A Delsarte–Yudin test of the axes through the tensor product of simplices with 7 and 8 vertices as a ground state of 1/(r² + 1)² on ℝP⁴¹

N = 56 undirected axes in ℝ⁴² act as classical particles. Two at an angle θ have the distance r = sin θ. The energy E sums 1/(r² + 1)² over all 1540 pairs, and E₀ is its minimum. The candidate is the axes through the tensor products of unit vectors to the vertices of regular simplices of 7 and 8 points.

Bounds are rounded outwards (lower ones down, upper ones up). Unlike other decimals, differences from a bound (also as percentages) use its printed value.

Inner products multiply. Changing a factor contributes −1/6 and −1/7 respectively, in 6 and 7 ways. For axes these inner products are squared.

With t = cos²θ, a pair has f(t) = 1/(2 − t)². The zonal polynomials of ℝP⁴¹ are P₁ = (42t − 1)/41, P₂ = (2024t² − 264t + 3)/1763, P₃ = (7360t³ − 2208t² + 138t − 1)/5289, P₄ = (449280t⁴ − 232960t³ + 33600t² − 1344t + 7)/248583, P₅ = (1447680t⁵ − 1123200t⁴ + 280800t³ − 26000t² + 750t − 3)/580027, … Decimals are calculated from unrounded values, and then rounded.
t | partners n | f | P₁ | P₂ | P₃ | P₄ | P₅
1/1764 | 42 | 0.25014178 | −1/42 | 629/388962 | −0.00017441 | 2.5138×10⁻⁵ | −4.4535×10⁻⁶
1/49 | 7 | 2401/9409 | −1/287 | −3709/4232963 | 0.00018137 | −3.3536×10⁻⁵ | 6.3348×10⁻⁶
1/36 | 6 | 1296/5041 | 1/246 | −449/285606 | 1877/7711362 | −3.6740×10⁻⁵ | 5.4227×10⁻⁶
So E/N = ½ Σ n f = 6.9173872. The candidate's structure factors S_k = 1 + Σ n P_k are S₁ = 0, S₂ = 1.0524, S₃ = 0.99540, S₄ = 1.0006, S₅ = 0.99989, so it's a 1-design. Any configuration's S_k are sums of squares, and for h = Σ c_k P_k,
2E/N = 56c₀ − h(1) + Σ n (f − h) + Σ_(k≥1) c_k S_k.
A bound needs h ≤ f and c₁, c₂, … ≥ 0.

Interpolating f at its own 1/1764, 1/1764, 1/49, 1/49, 1/36, 1/36 gives Newton coefficients 0.25014178, 0.25021271, 0.19022759, 0.12833912, 0.081483911, 0.04963663, and h = 0.25628106 + 0.27073841 P₁ + 0.20244535 P₂ + 0.12633161 P₃ + 0.06447734 P₄ + 0.019887396 P₅. It proves E₀/N ≥ 6.7057, and misses the candidate by (c₂S₂ + c₃S₃ + c₄S₄ + c₅S₅)/2 ≈ 0.212.

With S₁ = 0 the 55 partners have the mean t = 1/165, so Jensen's inequality suggests a tangent there. At t = 1/165, f = 27225/108241 and f′ = 0.25228657, so the tangent is h = 0.25599988 + 0.24627975 P₁. The slack f − h = (27225/35611289)(t − 1/165)²(989 − 330t)/(2 − t)² is nonnegative on [0, 1). Hence E₀/N ≥ (56c₀ − h(1))/2 ≈ (56 × 0.25599988 − 0.50227963)/2, and
6.916856 ≤ E₀/N ≤ 6.917388.

These bounds differ by 0.000532, which is 0.41% of the 0.130 saved over random positions. Of the slack, 22.6% comes from t = 1/1764, 26.0% from t = 1/49 and 51.4% from t = 1/36. The candidate is not a ground state: numerical descent reaches a verified E/N ≤ 6.916893, which is below the candidate's E/N by 0.000494, or 93% of the gap. So 6.916856 ≤ E₀/N ≤ 6.916893.